Which solvable potential comes closest to an algebraic well?

In the continuum in three dimensions, H = −∇² + V(r) (ħ = 1, mass ½), with V(r) = −4/(1 + r²)^(3/2). With n radial nodes, bound the level (n = 0, ℓ = 0) by pointwise comparison with solvable potentials. Errors, in brackets, are relative to the binding energy.

Bounds are rounded outwards (lower ones down, upper ones up). Errors and the gap come from the printed numbers.

Let U be V plus the centrifugal term. If U − W ≥ c everywhere, min–max puts each level above c plus W's level, and U − W ≤ c puts it below. Each c is proved in interval arithmetic, for rounded parameters. Only some of the forms tried are listed. On each side the last is the best, leaving aside any that barely improves on a simpler one. Errors are measured from the middle of the node count's interval.

For n = 0, ℓ = 0, U = −4/(1 + r²)^(3/2), and a validated node count gives −0.2445 < E < −0.2444.
- The Pöschl–Teller form, W = α²s(s − 1)/sinh²(αr) − α²b(b + 1) sech²(αr), has the level −α²(b − s − 2n)² if b > s + 2n. With α = 1.1, s = 0.98 and b = 1.27: W = −0.023716/sinh²(1.1r) − 3.488309 sech²(1.1r) and U − W ≥ −0.2032, tightest at r ≈ 1.6. Adding −(1.1·0.29)² ≈ −0.1018 gives E ≥ −0.305 (25%).
- The Kratzer form, W = s(s − 1)/r² − b/r, has the level −b²/(2n + 2s)². With s = 1.27 and b = 2.43: W = 0.3429/r² − 2.43/r and U − W ≤ 0.7899, tightest at r ≈ 0.33 and 1.7. Adding −(2.43/2.54)² ≈ −0.9153 gives E ≤ −0.125 (49%).
- Pöschl–Teller, with α = 0.98, s = 1 and b = 1.41: W = −3.26353524 sech²(0.98r) and U − W ≤ 0, tightest at r ≈ 1.0 and ∞. Adding −(0.98·0.41)² ≈ −0.1614 gives E ≤ −0.161 (34%).
- The Eckart form, W = s(s − 1)α²/sinh²(αr) − bα coth(αr), has the level −b²/(2n + 2s)² − α²(n + s)² if b > 2α(n + s)². With α = 0.57, s = 1.43 and b = 3.53: W = 0.19978101/sinh²(0.57r) − 2.0121 coth(0.57r) and U − W ≤ 2.0125, tightest at r ≈ 0.44, 1.9 and ∞. Adding −(3.53/2.86)² − 0.8151² ≈ −2.1878 gives E ≤ −0.175 (28%).
The gap is 53%. This is how far the two best curves lie from U:
r | 0.4 | 0.88 | 1.7 | 3.1 | 5.3
probability inside r | 2% | 15% | 49% | 84% | 98%
Pöschl–Teller, below | 0.008 | 0.067 | 0.0005 | 0.103 | 0.178
Eckart, above | 0.014 | 0.093 | 0.002 | 0.020 | 0.018